Low levels of a sum of two powers, bounded by tangent power laws

In the continuum in three dimensions, H = −∇² + V(r) (ħ = 1, mass ½), with V(r) = r − 15/r. A level (n,ℓ) has n radial nodes and angular momentum ℓ. Bound (0,0), (0,1), (1,0), (0,3), (2,0), (1,2), (0,4), (2,1) and (1,3), with errors relative to each level's kinetic energy.

Bounds are rounded outwards (lower ones down, upper ones up). Errors and gaps come from the printed numbers.

Here V′ = 15/r² + 1 is positive, and V″ = −30/r³. If V is a convex function of h(r), each tangent c + a h lies below V and bounds every level from below, by min–max. Concavity gives upper bounds. Any contact radius t is valid. The tables round the best t, and give the tangent's a and c, the level in the potential a h, and the bound that results. Errors are measured from the middle of the node count's intervals, in the last table.

For h = −1/r, rV″ + 2V′ = 2 is positive, so V is convex in h. Then a = 15 + t² and c = 2t. The Coulomb levels give E ≥ c − 0.25a²/N², with N = n + ℓ + 1. This is best where t³V′ = 15t + t³ equals 2N².
level | N | t | a | c | level of a h | lower | error
(0,0) | 1 | 0.133 | 15.017689 | 0.2660 | −56.3827 | −56.117 | 0.12%
(0,1) | 2 | 0.52 | 15.2704 | 1.040 | −14.574 | −13.54 | 0.92%
(1,0) | 2 | 0.52 | 15.2704 | 1.040 | −14.574 | −13.54 | 1.8%
(0,3) | 4 | 1.77 | 18.133 | 3.540 | −5.138 | −1.60 | 3.9%
(2,0) | 3 | 1.11 | 16.232 | 2.220 | −7.319 | −5.10 | 7.2%
(1,2) | 4 | 1.77 | 18.133 | 3.540 | −5.138 | −1.60 | 9.8%
(0,4) | 5 | 2.4 | 20.76 | 4.800 | −4.310 | 0.49 | 4.8%
(2,1) | 4 | 1.77 | 18.133 | 3.540 | −5.138 | −1.60 | 14%
(1,3) | 5 | 2.4 | 20.76 | 4.800 | −4.310 | 0.49 | 13%

For h = r², rV″ − V′ = −45/r² − 1 is negative, so V is concave in h. Then a = 7.5/t³ + 0.5/t and c = 0.5t − 22.5/t. The oscillator gives E ≤ c + M√a, with M = 4n + 2ℓ + 3. This is best where t³V′ = 15t + t³ equals 0.5M².
level | M | t | a | c | level of a h | upper | error
(0,0) | 3 | 0.3 | 279.4 | −74.85 | 50.15 | −24.7 | 56%
(0,1) | 5 | 0.8 | 15.27 | −27.73 | 19.54 | −8.1 | 36%
(1,0) | 7 | 1.44 | 2.859 | −14.91 | 11.84 | −3.0 | 69%
(0,3) | 9 | 2.1 | 1.048 | −9.664 | 9.213 | −0.45 | 18%
(2,0) | 11 | 2.7 | 0.5662 | −6.983 | 8.277 | 1.30 | 75%
(1,2) | 11 | 2.7 | 0.5662 | −6.983 | 8.277 | 1.30 | 43%
(0,4) | 11 | 2.7 | 0.5662 | −6.983 | 8.277 | 1.30 | 13%
(2,1) | 13 | 3.3 | 0.3602 | −5.168 | 7.802 | 2.64 | 60%
(1,3) | 13 | 3.3 | 0.3602 | −5.168 | 7.802 | 2.64 | 33%

For h = r, V″ = −30/r³ is negative, so V is concave in h. Then a = 15/t² + 1 and c = −30/t. By scaling, E ≤ c + ε a^(2/3), where ε is a node-count bound for −∇² + r.
level | ε | t | a | c | level of a h | upper | error
(0,0) | 2.3382 | 0.25 | 241.0 | −120.00 | 90.55 | −29.4 | 47%
(0,1) | 3.3613 | 0.72 | 29.94 | −41.67 | 32.41 | −9.2 | 29%
(1,0) | 4.088 | 1.23 | 10.91 | −24.39 | 20.11 | −4.2 | 61%
(0,3) | 5.051 | 2 | 4.7500 | −15.000 | 14.273 | −0.72 | 13%
(2,0) | 5.5206 | 2.4 | 3.60417 | −12.500 | 12.977 | 0.48 | 64%
(1,2) | 5.6298 | 2.5 | 3.4000 | −12.000 | 12.730 | 0.73 | 32%
(0,4) | 5.7945 | 2.6 | 3.21893 | −11.538 | 12.633 | 1.10 | 9.0%
(2,1) | 6.2077 | 3 | 2.66667 | −10.000 | 11.937 | 1.94 | 48%
(1,3) | 6.3322 | 3.1 | 2.5609 | −9.677 | 11.853 | 2.18 | 23%

A validated node count gives the true levels. They are shown with the gap between the best bounds above, the uncertified kinetic energy and mean radius, and the local power 1 + rV″/V′ there:
level | E between | envelope gap | ⟨T⟩ | ⟨r⟩ | power
(0,0) | −56.0503 and −56.0502 | 47% | 56.4 | 0.200 | −0.99
(0,1) | −13.405 and −13.404 | 30% | 14.7 | 0.649 | −0.95
(1,0) | −13.273 and −13.272 | 63% | 14.8 | 0.781 | −0.92
(0,3) | −1.396 and −1.395 | 17% | 5.26 | 1.93 | −0.60
(2,0) | −4.539 and −4.538 | 71% | 7.82 | 1.64 | −0.70
(1,2) | −1.058 and −1.057 | 42% | 5.52 | 2.23 | −0.50
(0,4) | 0.702 and 0.703 | 14% | 4.44 | 2.57 | −0.39
(2,1) | −0.812 and −0.811 | 62% | 5.73 | 2.46 | −0.43
(1,3) | 1.085 and 1.086 | 36% | 4.68 | 2.88 | −0.29

Of the eight steps between these levels in order of energy, the envelopes prove (0,0) < (0,1). Convexity in −1/r itself (Baumgartner–Grosse–Martin) puts (1,0) above (0,1), (1,2) above (0,3), (2,1) above (1,2) and (1,3) above (0,4), in fact by 0.13, 0.34, 0.25 and 0.38. Concavity in r² puts (2,0) below (1,2), (1,2) below (0,4) and (2,1) below (1,3), in fact by 3.5, 1.8 and 1.9.